Raising a lower bound with batches of operators: 3 electrons in 5 orbitals of C₅⁺ as a flat ring with equal angles and spacing 1.30 Å

C₅⁺, as a flat ring with equal angles and spacing 1.30 Å. It lies in the xz plane. We keep 3 electrons in 5 delocalized ROHF/6-31G orbitals of the doublet, named by their main parts, and freeze the other 26. Filled in the mean field: 1 = pz(C1) + sp(C2) + p(C3) − p(C4) + sp(C5). Half filled: 2 = sp(C2) + p(C3) + p(C4) − sp(C5). Empty: 3 = pz(C1) + sp(C2) − p(C3) + p(C4) + sp(C5), 4 = sp(C2) − p(C3) − p(C4) − sp(C5), 5 = pz(C1) − sp(C2) − sp(C5).

Let a_p and b_p remove an up and a down electron from orbital p, and E_pq = a_p†a_q + b_p†b_q. Then H = Σ h_pq E_pq + ½ Σ (pq|rs) (E_pq E_rs − δ_qr E_ps) is defined by these rounded integrals, with h_pq = h_qp and (pq|rs) = (qp|rs) = (rs|pq). Any others are set to zero. That can drop small repulsion integrals. With that and the rounding, this H is only a model of the active space. Energies are in millihartree.
h11 = −1673, h22 = −1246, h33 = −1181, h44 = −1019, h55 = −978, h13 = −10, h15 = 6, h24 = 4, h35 = 1
(11|11) = 409, (11|22) = 360, (11|33) = 358, (11|44) = 346, (11|55) = 350, (22|22) = 392, (22|33) = 312, (22|44) = 308, (22|55) = 344, (33|33) = 366, (33|44) = 370, (33|55) = 334, (44|44) = 433, (44|55) = 263, (55|55) = 440
(12|12) = 98, (13|13) = 83, (14|14) = 47, (15|15) = 51, (23|23) = 33, (24|24) = 44, (25|25) = 84, (34|34) = 128, (35|35) = 85, (45|45) = 30
(11|13) = −2, (11|15) = −2, (11|24) = −7, (11|35) = 6, (22|13) = 27, (22|15) = −45, (22|24) = 37, (22|35) = −26, (33|13) = −22, (33|15) = 21, (33|24) = −24, (33|35) = 7, (44|13) = −79, (44|15) = −7, (44|24) = −48, (44|35) = −54, (55|13) = 78, (55|15) = 32, (55|24) = 36, (55|35) = 76
(12|14) = −10, (12|23) = 32, (12|25) = −81, (12|34) = 75, (12|45) = −44, (13|15) = 9, (13|24) = 49, (13|35) = 51, (14|23) = 28, (14|25) = −14, (14|34) = −58, (14|45) = 10, (15|24) = −18, (15|35) = 53, (23|25) = −43, (23|34) = −6, (23|45) = −13, (24|35) = 5, (25|34) = −43, (25|45) = 39, (34|45) = −51

E₀ is the lowest energy of this finite-basis H for N↑ = 2 up and N↓ = 1 down electrons. Write u_p = a_p†a_p and d_p = b_p†b_p for the occupations. ⟨H⟩ is linear in the moments, the expectation values of normal-ordered products, which make up the reduced density matrices (RDMs). As H is real, we can take the state to be real, so that a product and its adjoint have the same moment. Minimizing ⟨H⟩ over all values of the moments that meet a chosen set of necessary conditions is a semidefinite program, and gives a lower bound (the variational 2-RDM method, or bootstrap).

The N-representability conditions that we impose are:
- Sum rules: ⟨(N↑ − 2)X⟩ = ⟨(N↓ − 1)X⟩ = 0, where X is 1, a_p†a_q or b_p†b_q.
- Box bounds: a product of occupations has a moment between 0 and 1, and any other moment is within ±0.5.
- ⟨A†A⟩ ≥ 0 for each single operator A that is a product of one or two creators or annihilators.
- The square O†O has ⟨O†O⟩ ≥ 0 for every real combination O of the operators in a chosen basis, so that their moment matrix ⟨A†B⟩ is positive semidefinite. It has a block for each way of changing N↑ and N↓: a†a (with b†b and 1), a†b, b†a, aa, ba, bb, a†a†, a†b†, b†b†, a, b, a† and b†. Complete blocks give the P (pair), Q (hole pair) and G (particle–hole) conditions.

This H is small enough to diagonalize, so we do that first. To make a trial state, we take the main kets of the exact lowest state, and optimize and round their amplitudes. This trial state, which we don't normalize, gives an upper bound. In its kets, pq creates the singlet pair a_p†b_q† + a_q†b_p†, pp creates a_p†b_p†, and a lone p creates a_p†.
ψ = 200|11 2⟩ − 18|33 2⟩ − 13|12 3⟩ − 12|25 1⟩ + 9|12 5⟩ + 8|34 1⟩ − 8|55 2⟩ − 7|13 2⟩ − 6|44 2⟩ + 5|11 4⟩ − 4|13 4⟩ − 2|33 4⟩ − |34 5⟩
Its energy is U ≈ −3592.151, and its correlation energy, counted from its first ket, is 31. The orbitals hold 1.95, 0.99, 0.03, 0.01 and 0.02 electrons. By the gap we mean U minus the lower bound, and by a gain or loss a rise or fall of the lower bound. We also solve with complete blocks beforehand, and use that bound and E₀ to judge our progress and decide when to stop.

We start from the 142 operators that come nearest to annihilating ψ, and add 3 by a quick search that, after each solve, takes the candidate with the highest estimated gain per operator. That gives this basis:
Complete blocks: aa, ba
Block a†a: all but the constant, u1, u2, a3†a1, a3†a2, a4†a1, a4†a2, a5†a1, a5†a2, d1, b2†b1, b3†b1, b4†b1 and b5†b1
Block a†b: all but a3†b1, a4†b1 and a5†b1
Block b†a: all but b2†a1, b2†a2, b3†a1, b3†a2, b4†a1, b4†a2, b5†a1 and b5†a2
Block a†a†: all but a3†a4†, a3†a5† and a4†a5†
Block a†b†: a1†b1†, a1†b2†, a1†b3†, a1†b4†, a1†b5†, a2†b1†, a2†b2†, a2†b3†, a2†b4†, a2†b5†, a3†b1†, a4†b1†, a5†b1†
Block b†b†: b1†b2†, b1†b3†, b1†b4†, b1†b5†
Block a: a3, a4, a5
Block b: all but b1
Block a†: a1†, a2†
Block b†: b1†
The bound is then −3599.96.

For a large molecule, one solve for each operator is too slow, so here we add batches of up to 4. A candidate is an operator or small group that would give its block a negative eigenvalue at the minimizer, and its square is that of the lowest eigenvector. In each round we shortlist up to 80 candidates, by cheap estimates that use ψ. Choices are made before rounding, and ties or very near ties are broken arbitrarily. Gains, losses and computed bounds follow from the rounded gaps, so a very small gain or loss shows as zero. Moments, matrix entries, weights and other diagnostics are each rounded from unrounded values, so they can disagree in the last digits, or show as zero when small. Numbers are computed in floating point unless they are called proved. Proved bounds are rounded outwards, and the windows between them come from the printed numbers, as do percentages. By the minimizer we mean the optimal moments, taken near their analytic centre if they aren't unique.

If a square averages to −v at the minimizer, forcing it up to zero should raise the bound by about kv²/2, where k is its stiffness. A new operator often gains more than that, since it allows other squares too. One extra solve gives the stiffness of every square: 1/k = gᵀ(∇²Φ)⁻¹g, where g is the gradient of that average with respect to the independent moments, and Φ = −μ Σ log det is the interior-point solver's barrier, summed over the blocks and scalar inequalities, at the central path's point with μ = gap/200.

Candidates can overlap, if they push the minimizer the same way. With C_ij = g_iᵀ(∇²Φ)⁻¹g_j, the overlap of two is C_ij/√(C_ii C_jj), and a batch's joint estimate is the maximum of w·v − wᵀCw/2 over weights w ≥ 0. We fill batches in several ways: by violation per operator, by estimate per operator, by whatever adds most to the joint estimate per operator, and by estimate within each of the two most promising blocks, if that gives a full batch that is new. We then solve again for each batch and keep the best. The gains of single candidates and pairs are shown only for comparison, and the pairs are mostly those with the lowest and highest overlaps.

The dual solution is a certificate: it writes ⟨H⟩ as the bound plus nonnegative terms, such as weighted squares. A term's slack is its value in ψ, so the slacks add up to the gap and show where the bound, or ψ, falls short. In a tight certificate, an operator's square can therefore have a large weight only if the operator nearly annihilates ψ. A certificate's split into squares isn't unique, so squares that we quote in different places can come from different splits.

Round 1. The gap is 7.81.
Terms with most slack, taking at most one from each block: the square of a3a2 + 0.55 a4a3 + 0.16 a5a4 − 0.15 a5a2 + … with weight 167 has 1.5; the square of b3a3 + 0.5 b4a4 + 0.34 b5a5 + 0.19 b1a1 + … with weight 430 has 1.1.
The off-diagonal moments that lower the minimizer's energy most, relative to ψ, are ⟨a1†b1†b3a3⟩ = −0.13 (−0.09 in ψ; coefficient 166 in ⟨H⟩, counting every term with this moment), ⟨a1†b1†b2a2⟩ = −0.016 (0.000 in ψ; coefficient 196 in ⟨H⟩) and ⟨a1†a2†a4a3⟩ = −0.08 (−0.02 in ψ; coefficient 42 in ⟨H⟩).
The candidates in any of the batches:
add | lowest eigenvector of the enlarged matrix | eigenvalue −v | eigenvector's square in ψ | k | kv²/2 | gain
a3†a1 | 0.7 b1†b3 + 0.6 a2†a4 + 0.2 b3†b5 + 0.2 a3†a1 + … | −0.010 | 0.010 | 13000 | 0.65 | 0.97
a3†a1, a4†a2 | 0.8 b1†b3 + 0.5 a2†a4 + 0.4 a1†a3 + 0.2 a3†a1 + … | −0.017 | 0.010 | 11000 | 1.6 | 2.17
a5†a2 | 0.7 b1†b2 + 0.6 a1†a2 + 0.2 a2†a1 − 0.1 a5†a2 + … | −0.011 | 0.0070 | 21000 | 1.3 | 1.61
b3†b1 | 0.8 a1†a3 + 0.5 a2†a4 + 0.2 a1†a5 + 0.2 b3†b1 + … | −0.015 | 0.0043 | 9200 | 1.0 | 1.72
a3†b1 | 0.9 a1†b3 − 0.4 a1†b1 + 0.2 a2†b2 − 0.2 a3†b1 + … | −0.015 | 0.0029 | 9100 | 1.0 | 1.48
Some pairs of them:
one | other | overlap | gain from both
a3†a1, a4†a2 | a3†b1 | −0.17 | 4.20
a5†a2 | b3†b1 | 0.15 | 3.22
b3†b1 | a3†b1 | 0.32 | 2.60
The batches:
filled by | candidates | sum of estimates | joint estimate | gain
most violated | b3†b1; a3†b1; a5†a2; a3†a1 | 3.95 | 3.4 | 4.98
highest estimates | a5†a2; b3†b1; a3†b1; a3†a1 | 3.95 | 3.4 | 4.98
best joint estimate | a5†a2; a3†a1, a4†a2; a3†b1 | 3.9 | 4.3 | 5.39
block a†a only | a5†a2; b3†b1; a3†a1, a4†a2 | 3.9 | 3.5 | 5.42
We keep a3†a1, a4†a2, a5†a2 and b3†b1. To see why b1†b3 and a3†a1 go together, note that b1†b3|33 2⟩ = a3†a1|11 2⟩. These kets have amplitudes −18 and 200 in ψ, so they cancel in b1†b3 + 0.09 a3†a1. Its square averages to 0.0049 in ψ, against 0.013 for b1†b3 alone.

Round 2. The gap is 2.385.
Slack in each block or other part of the certificate, leaving out any that rounds to zero: a†a 1.23, a†b 0.23, aa 0.57, ba 0.36.
Terms with most slack: the square of b1†b2 + 0.93 a1†a2 + 0.76 b3†b4 − 0.68 b2†b5 + … with weight 69 has 0.6; the square of a5a2 − 0.76 a3a2 − 0.47 a5a4 − 0.38 a4a3 + … with weight 104 has 0.42.
Off the diagonal, the energy is lowered most by ⟨a1†b1†b2a2⟩ = −0.007 (0.000 in ψ; coefficient 196 in ⟨H⟩), ⟨a1†b1†b4a4⟩ = −0.041 (−0.029 in ψ; coefficient 94 in ⟨H⟩) and ⟨a1†a3⟩ = 0.07 (0.03 in ψ; coefficient −20 in ⟨H⟩).
The candidates in any of the batches:
add | eigenvector | −v | in ψ | k | kv²/2 | gain
1 | 0.8 a1†a3 + 0.3 b1†b5 − 0.2 a1†a5 − 0.1 + … | −0.0057 | 0.0013 | 22000 | 0.36 | 0.492
u1 | 0.8 a1†a3 + 0.3 b1†b5 − 0.2 b1†b3 − 0.1 u1 + … | −0.0058 | 0.0014 | 20000 | 0.34 | 0.471
u2 | 0.9 a1†a3 + 0.4 b1†b5 − 0.2 a1†a5 − 0.1 u2 + … | −0.0059 | 0.0015 | 21000 | 0.37 | 0.506
a3†a2 | 0.7 b1†b2 + 0.6 a1†a2 + 0.3 b1†b4 + 0.1 a3†a2 + … | −0.010 | 0.0034 | 19000 | 1.0 | 1.338
d1 | 0.9 a1†a3 + 0.3 b1†b5 − 0.2 a1†a5 − 0.1 d1 + … | −0.0057 | 0.0014 | 22000 | 0.36 | 0.492
b2†b1 | 0.5 a2†a5 + 0.5 a1†a4 − 0.4 b1†b2 − 0.08 b2†b1 + … | −0.0018 | 0.0014 | 71000 | 0.12 | 0.268
b4†b1 | 0.7 a1†a4 + 0.4 a1†a2 − 0.3 b2†b5 + 0.04 b4†b1 + … | −0.00066 | 0.00073 | 170000 | 0.037 | 0.077
a3†b1 | 0.8 a1†b1 − 0.5 a1†b3 − 0.2 a2†b4 + 0.1 a3†b1 + … | −0.011 | 0.0026 | 9800 | 0.59 | 0.792
Some pairs of them:
one | other | overlap | gain from both
1 | u1 | 1.00 | 0.596
1 | d1 | 1.00 | 0.492
a3†a2 | d1 | 0.43 | 1.372
b2†b1 | a3†b1 | −0.12 | 1.163
The batches:
filled by | candidates | sum of estimates | joint estimate | gain
most violated | a3†b1; a3†a2; u2; u1 | 2.30 | 1.0 | 1.604
highest estimates | a3†a2; a3†b1; 1; d1 | 2.31 | 1.0 | 1.594
best joint estimate | a3†a2; b2†b1; b4†b1; d1 | 1.517 | 1.2 | 1.611
block a†a only | a3†a2; 1; d1; u2 | 2.09 | 1.0 | 1.387
We keep a3†a2, d1, b2†b1 and b4†b1.

Round 3. The gap is 0.774.
Slack by part: a†a 0.48, a†b 0.10, aa 0.10, ba 0.09.
Terms with most slack: the square of b1†b2 + 0.64 a1†a2 − 0.52 b2†b5 + 0.42 b3†b4 + … with weight 212 has 0.18; the square of a5a2 − 0.48 a4a1 − 0.38 a3a2 − 0.29 a5a4 + … with weight 71 has 0.09.
Off the diagonal, the energy is lowered most by ⟨a1†b1†b3a3⟩ = −0.091 (−0.087 in ψ; coefficient 166 in ⟨H⟩), ⟨a1†b1†b4a4⟩ = −0.035 (−0.029 in ψ; coefficient 94 in ⟨H⟩) and ⟨a1†b1†b5a5⟩ = −0.0416 (−0.0385 in ψ; coefficient 102 in ⟨H⟩).
The candidates in any of the batches:
add | eigenvector | −v | in ψ | k | kv²/2 | gain
b5†b1 | 0.8 a1†a5 + 0.2 a1†a3 − 0.2 a3†a5 + 0.05 b5†b1 + … | −0.00067 | 0.00015 | 250000 | 0.056 | 0.065
a3†b1 | 0.9 a1†b3 + 0.3 a2†b4 − 0.2 a1†b1 − 0.1 a3†b1 + … | −0.0023 | 0.00005 | 46000 | 0.12 | 0.220
b2b1, b5b4 | 0.7 b2b1 + 0.7 b5b4 | −0.0013 | 0 | 19000 | 0.016 | 0.017
b3b1, b4b2 | 0.7 b3b1 + 0.7 b4b2 | −0.00091 | 0 | 55000 | 0.023 | 0.028
Some pairs of them:
one | other | overlap | gain from both
b5†b1 | a3†b1 | 0.15 | 0.270
b5†b1 | b2b1, b5b4 | 0.20 | 0.071
a3†b1 | b3b1, b4b2 | −0.12 | 0.243
The batches:
filled by | candidates | sum of estimates | joint estimate | gain
most violated | a3†b1; b5†b1; b2b1, b5b4 | 0.192 | 0.17 | 0.278
highest estimates | a3†b1; b5†b1; b3b1, b4b2 | 0.199 | 0.19 | 0.293
best joint estimate | a3†b1; b5†b1; b3b1, b4b2 | 0.199 | 0.19 | 0.293
We keep b5†b1, a3†b1, b3b1 and b4b2. Note that a1†a5|55 2⟩ = b5†b1|11 2⟩. These kets have amplitudes −8 and 200 in ψ, so they cancel in a1†a5 + 0.04 b5†b1. Its square averages to 0.0020 in ψ, against 0.0035 for a1†a5 alone.

With 12 operators added, the bound is −3592.632 and the gap is 0.481. We stop here, because little is left to gain in this way.

To judge what completing one block would gain, we can add up kv²/2 over the negative eigenvectors that it would have at the last minimizer:
block | lowest eigenvalue | Σ kv²/2 | gain
a†a | −0.00025 | 0.017 | 0.039
a†b | −0.00053 | 0.043 | 0.079
b†a | 0.0002 | 0 | 0.000
bb | −0.0012 | 0.10 | 0.097
a†a† | 0.0013 | 0 | 0.000
a†b† | 0.0001 | 0 | 0.000
b†b† | 0.015 | 0 | 0.000
Completing every block, which gives all of P, Q and G, would leave a gap of 0.297. Adding the T1 and T2 conditions as well, ⟨O†O + OO†⟩ ≥ 0 for every cubic O, would leave 0.116.

The sum-of-squares certificate for the conditions that we chose, rounded to rational numbers and verified in exact arithmetic, proves E₀ ≥ −3592.633. These are some of its main squares:
weight | operator | slack
623 | b5a5 + 0.2 b3a3 + 0.2 b5a3 + 0.18 b4a4 + … | 0.003
458 | b4a4 + 0.37 b3a3 − 0.19 b5a3 − 0.15 b1a3 + … | 0.018
315 | b2a5 − 0.23 b1a4 + 0.23 b5a4 − 0.22 b2a3 + … | 0.004
263 | b1†b3 + 0.4 a1†a3 + 0.2 a2†a4 + 0.15 d2 + … | 0.079
259 | a1†b3 − 0.28 a3†b5 − 0.21 a5†b5 + 0.15 a3†b3 + … | 0.011
256 | b1†b2 − 0.42 b2†b5 + 0.36 a1†a2 − 0.29 a2†a5 + … | 0.082
Since b5a5 takes an electron from the nearly empty orbital 5, it nearly annihilates ψ, and its square averages to only 0.0015 there.
Since b4a4 takes an electron from the nearly empty orbital 4, it nearly annihilates ψ, and its square averages to only 0.0009 there.

With the trial state, we have proved −3592.633 ≤ E₀ ≤ −3592.151, a window of 0.482, or 1.6% of ψ's correlation energy. Our earlier diagonalization gave E₀ ≈ −3592.268, so the lower bound is off by 0.365 and the upper by 0.117.